Four strictly correlated electrons in a row of two Gaussian dots

On a continuous line, the density ρ is a sum of normalized peaks, with weights 3 for exp(−2x²) and 1 for exp(−(x − 3)²). Pairs at distance d repel with w = exp(−d/4). V is the least mean repulsion of any plan, a joint distribution of the four positions with density ρ.

Bounds on the repulsion are rounded outwards (lower ones down, upper ones up), but the terms of a sum to the nearest. Gaps come from the printed numbers.

Let N(x) be the mean number to the left of x. For falling, convex w, Seidl's plan is optimal (Colombo, De Pascale and Di Marino): draw t uniformly from (0, 1), and put the electrons where N(x) = t, t + 1, t + 2 and t + 3. It keeps the count in every interval as steady as whole numbers allow. Here the electrons' territories meet at x = −0.22, 0.22 and 1.36.

To bound its energy, cut t into K equal slices. Since w is convex, a pair's mean repulsion in a slice is at least w at its mean distance (Jensen), and at most the chord of w there, drawn across all distances that the positions' ranges allow (w at the least, if they are unbounded). For K = 5, with the chords from unrounded positions:
t | ranges of the positions | mean positions | repulsion ≥ | ≤
0 to 0.2 | −∞ to −0.75, −0.22 to −0.13, 0.22 to 0.31, 1.36 to 2.40 | −0.97, −0.17, 0.26, 2.03 | 0.8187 + 0.7353 + 0.4724 + 0.8981 + 0.5769 + 0.6424 ≥ 4.143 | 4.381
0.2 to 0.4 | −0.75 to −0.56, −0.13 to −0.04, 0.31 to 0.42, 2.40 to 2.82 | −0.645, −0.084, 0.365, 2.624 | 0.8691 + 0.7769 + 0.4416 + 0.8938 + 0.5081 + 0.5685 ≥ 4.058 | 4.064
0.4 to 0.6 | −0.56 to −0.42, −0.04 to 0.04, 0.42 to 0.56, 2.82 to 3.18 | −0.485, 0.000, 0.485, 3.000 | 0.8858 + 0.7847 + 0.4184 + 0.8858 + 0.4724 + 0.5333 ≥ 3.980 | 3.984
0.6 to 0.8 | −0.42 to −0.31, 0.04 to 0.13, 0.56 to 0.75, 3.18 to 3.60 | −0.365, 0.084, 0.644, 3.376 | 0.89382 + 0.77705 + 0.39249 + 0.86936 + 0.43911 + 0.50510 ≥ 3.876 | 3.882
0.8 to 1 | −0.31 to −0.22, 0.13 to 0.22, 0.75 to 1.36, 3.60 to ∞ | −0.263, 0.171, 0.951, 3.990 | 0.8972 + 0.7382 + 0.3453 + 0.8228 + 0.3849 + 0.4678 ≥ 3.656 | 3.851

Averaging over the slices, with the last upper bound standing for V in gap/V:
K | V ≥ | V ≤ | gap/V | time
1 | 3.93 | 5.22 | 33% | 0.01 s
2 | 3.93 | 4.30 | 9.4% | 0.01 s
5 | 3.9426 | 4.0324 | 2.3% | 0.02 s
20 | 3.9445 | 3.9570 | 0.32% | 0.08 s
100 | 3.94471 | 3.94624 | 0.039% | 0.5 s
500 | 3.944745 | 3.944971 | 0.0057% | 2 s

The dual certificate is the Kantorovich potential u, whose slope at x is the leftward force from the other electrons when one is at x. With u(−∞) = 0, uncertified and from unrounded positions:
x | ρ | N(x) | the others | u′ | u
−1 | 0.32 | 0.068 | −0.2, 0.2, 1.9 | 0.51 | 2.11
−0.5 | 1.5 | 0.476 | 0.0, 0.5, 3.0 | 0.52 | 2.37
0 | 2.4 | 1.500 | −0.5, 0.5, 3.0 | 0.12 | 2.55
0.5 | 1.5 | 2.524 | −0.5, 0.0, 3.0 | −0.29 | 2.49
1 | 0.33 | 2.934 | −0.2, 0.2, 4.1 | −0.27 | 2.35
1.5 | 0.086 | 3.013 | −1.3, −0.2, 0.2 | −0.47 | 2.19
2 | 0.21 | 3.079 | −1.0, −0.2, 0.3 | −0.43 | 1.96
2.5 | 0.44 | 3.240 | −0.7, −0.1, 0.3 | −0.39 | 1.76
3 | 0.56 | 3.500 | −0.5, 0.0, 0.5 | −0.36 | 1.58
3.5 | 0.44 | 3.760 | −0.3, 0.1, 0.7 | −0.33 | 1.40
4 | 0.21 | 3.921 | −0.3, 0.2, 1.0 | −0.30 | 1.25
4.5 | 0.059 | 3.983 | −0.2, 0.2, 1.2 | −0.27 | 1.10

Moving the peaks, with their shapes fixed (K = 200):
centres | V ≥ | V ≤
0, 1.5 | 4.56087 | 4.56162
0, 2.25 | 4.23537 | 4.23607
0, 4.5 | 3.49615 | 3.49711
0, 6 | 3.1872 | 3.1886